A donor at the edge of a square quantum well in a magnetic field

An electron between hard walls at z = 0 and 0.75 has H = ½(p + A)² − 1/r, with r measured from z = 0 on the axis, and A = 2.5(−y, x), in effective atomic units. In the continuum, enclose E, the lowest level with L_z = −1, measured from (8/9)π² + 2.5.

Bounds are rounded outwards (lower ones down, upper ones up), with the costs Δ rounded down, and θ and the lowest K up. Percentages come from the printed bounds, and the one after “at most” is rounded up.

With ρ the distance in the plane, 1/r ≤ 1/ρ, and dropping the diamagnetic term gives the two-dimensional level n = 3/2, E ≥ −2/9 − 5, the last term being B(L_z − 1)/2.

Subband n is sin(nπz/0.75). The next six subbands, 2, 3, 4, 5, 6 and 7, cost 3, 8, 15, 24, 35 and 48 times (8/9)π² more than the lowest, or at least Δ = 26.3, 70.1, 131, 210, 307 and 421. Hydrogen's ground state and the diamagnetic inequality give ⟨1/r⟩ ≤ √(2⟨K⟩) for the whole kinetic energy K. The ratio of that bound to K's excess over the threshold falls as K grows. So in the higher subbands it is greatest at their lowest K, about 37.6, where it's √75.2/26.3 ≤ θ = 0.33. So 0.67Δ is left after the attraction. Let V(ρ) be the elements of 1/r from the lowest subband, with V₁ the diagonal one. Keeping that subband alone, the planar well of depth V₁ bounds E from above. Completing a square with each higher subband's remaining cost gives the deeper well W = V₁ + ΣV²/(0.67Δ), which bounds it from below. The table shows three of the V. Its W sums five, unrounded, and charges the rest of the variance to the sixth Δ.
ρ | 1/ρ | V₁ | V to 2 | V to 3 | V to 4 | variance of 1/r | W | 3.1/ρ − 4.69 + 3.125ρ²
0.03 | 33.3 | 3.20 | 1.5 | 0.80 | 0.58 | 3.6 | 3.34 | 98.6
0.05 | 20.0 | 3.13 | 1.4 | 0.70 | 0.47 | 2.8 | 3.25 | 57.3
0.08 | 12.5 | 3.02 | 1.2 | 0.55 | 0.34 | 2.0 | 3.11 | 34.1
0.1 | 10.0 | 2.93 | 1.1 | 0.46 | 0.27 | 1.6 | 3.01 | 26.3
0.2 | 5.00 | 2.51 | 0.71 | 0.18 | 0.078 | 0.54 | 2.54 | 10.9
0.3 | 3.33 | 2.14 | 0.45 | 0.059 | 0.025 | 0.20 | 2.15 | 5.92
0.5 | 2.00 | 1.60 | 0.19 | −0.0021 | 0.0066 | 0.038 | 1.60 | 2.29
0.8 | 1.25 | 1.13 | 0.069 | −0.0075 | 0.0031 | 0.0049 | 1.13 | 1.19
1 | 1.00 | 0.932 | 0.040 | −0.0055 | 0.0021 | 0.0016 | 0.932 | 1.54
2 | 0.500 | 0.490 | 0.0059 | −0.0011 | 4.2e-4 | 3.7e-5 | 0.490 | 9.36
The last column is proved to exceed W, so E ≥ −5 + 4.69 − 3.1²/(2·1.5²) ≥ −2.45. The mean squared separation along z is 0.5625·(1/3 − 0.5/π²) ≈ 0.159, so far out V₁ ≈ 1/ρ − 0.0795/ρ³.

Fine staircases put V₁'s level between −1.19871 and −1.19816, so E ≤ −1.19816. All the V² add up to the variance of 1/r in the lowest subband, so W's sum can stop after a few terms, with the remainder charged to the next Δ:
terms | next Δ | lower | gap/binding | seconds
0 | 26.3 | −1.20040 | 0.19% | 0.4
1 | 70.1 | −1.20036 | 0.18% | 0.4
2 | 131 | −1.20035 | 0.18% | 0.4
3 | 210 | −1.20035 | 0.18% | 0.4
5 | 421 | −1.20035 | 0.18% | 0.4
So one subband misses at most 0.19% of the binding energy, which is taken at the upper bound. The staircases' own error is 25% of the last gap.

The one-subband state has ⟨ρ⟩ ≈ 0.802 and ⟨V₁⟩ ≈ 1.22, and ⟨V²⟩/Δ is 0.028/26.3 ≈ 0.0011 for 2, 8.7e-4/70.1 ≈ 1.2e-5 for 3, 2.3e-4/131 ≈ 1.8e-6 for 4, 4.1e-5/210 ≈ 2.0e-7 for 5 and 1.7e-5/307 ≈ 5.5e-8 for 6 (uncertified).

Scaling the whole geometry, with each E measured from its own subband:
width | θ | lower | upper | gap/binding
0.225 | 0.097 | −1.422108 | −1.421498 | 0.043%
0.45 | 0.2 | −1.329406 | −1.328543 | 0.065%
0.6 | 0.27 | −1.26389 | −1.26254 | 0.11%
0.75 | 0.33 | −1.20035 | −1.19816 | 0.18%
0.9 | 0.41 | −1.14066 | −1.13702 | 0.32%